A separable force with a repulsive part

(a) An s wave u(r), with u(0) = 0, has the energy ∫u′² − g(∫Au)² + h(∫Bu)², where A = e^(−r), B = e^(−2r), g = 12 and h = 12. Enclose its lowest energy E₀.
(b) As in (a), with h = 48.
(c) As in (a), with h = 100.

Bounds are rounded outwards (lower ones down, upper ones up), and the test's values are rounded towards 1. Gaps and percentages come from the rounded numbers as printed.

(a) Dropping both positive terms, E₀ ≥ −g∫A² = −12(1/2) = −6. To keep the kinetic energy, let [·, ·] be the form of the inverse of κ² − d²/dr², so that [e^(−ar), e^(−br)] = 1/((a + b)(a + κ)(b + κ)). By Cauchy–Schwarz, E₀ ≥ −κ² exactly when g([A, A] − [A, B]²/(1/h + [B, B])) ≤ 1.

Without the repulsion, κ = 3/2 passes, as g[A, A] = 12(2/25) = 24/25 ≤ 1. So E₀ ≥ −9/4.

At κ = 5/4, [A, A] = 8/81, [A, B] = 16/351 and [B, B] = 4/169. The test gives 12(8/81 − (16/351)²/(217/2028)) ≤ 0.953, so E₀ ≥ −25/16.

At κ = 7/6, [A, A] = 18/169, [A, B] = 12/247 and [B, B] = 9/361. The test gives 12(18/169 − (12/247)²/(469/4332)) ≥ 1.016, so E₀ < −49/36.

So −1.563 ≤ E₀ ≤ −1.361, a gap of 14% of the binding energy. Numerically (uncertified) E₀ ≈ −1.4096. On the same scale the lower bounds −6.000, −2.250 and −1.563 miss it by 326%, 60% and 11%, and the upper by 3.4%.

(b) Dropping both positive terms, E₀ ≥ −g∫A² = −12(1/2) = −6.

Without the repulsion, κ = 3/2 passes, as g[A, A] = 12(2/25) = 24/25 ≤ 1. So E₀ ≥ −9/4.

At κ = 5/8, [A, A] = 32/169, [A, B] = 64/819 and [B, B] = 16/441. The test gives 12(32/169 − (64/819)²/(403/7056)) ≤ 0.99, so E₀ ≥ −25/64.

At κ = 3/5, [A, A] = 25/128, [A, B] = 25/312 and [B, B] = 25/676. The test gives 12(25/128 − (25/312)²/(469/8112)) ≥ 1.011, so E₀ < −9/25.

So −0.391 ≤ E₀ ≤ −0.360, a gap of 8.3% of the binding energy. Numerically (uncertified) E₀ ≈ −0.3752. On the same scale the lower bounds −6.000, −2.250 and −0.391 miss it by 1499%, 500% and 4.2%, and the upper by 4.1%.

(c) Dropping both positive terms, E₀ ≥ −g∫A² = −12(1/2) = −6.

Without the repulsion, κ = 3/2 passes, as g[A, A] = 12(2/25) = 24/25 ≤ 1. So E₀ ≥ −9/4.

At κ = 4/15, [A, A] = 225/722, [A, B] = 75/646 and [B, B] = 225/4624. The test gives 12(225/722 − (75/646)²/(6781/115600)) ≤ 0.983, so E₀ ≥ −16/225.

At κ = 1/4, [A, A] = 8/25, [A, B] = 16/135 and [B, B] = 4/81. The test gives 12(8/25 − (16/135)²/(481/8100)) ≥ 1.0014, so E₀ < −1/16.

So −0.0712 ≤ E₀ ≤ −0.0625, a gap of 14% of the binding energy. Numerically (uncertified) E₀ ≈ −0.06313. On the same scale the lower bounds −6.0000, −2.2500 and −0.0712 miss it by 9404%, 3464% and 13%, and the upper by 1.0%.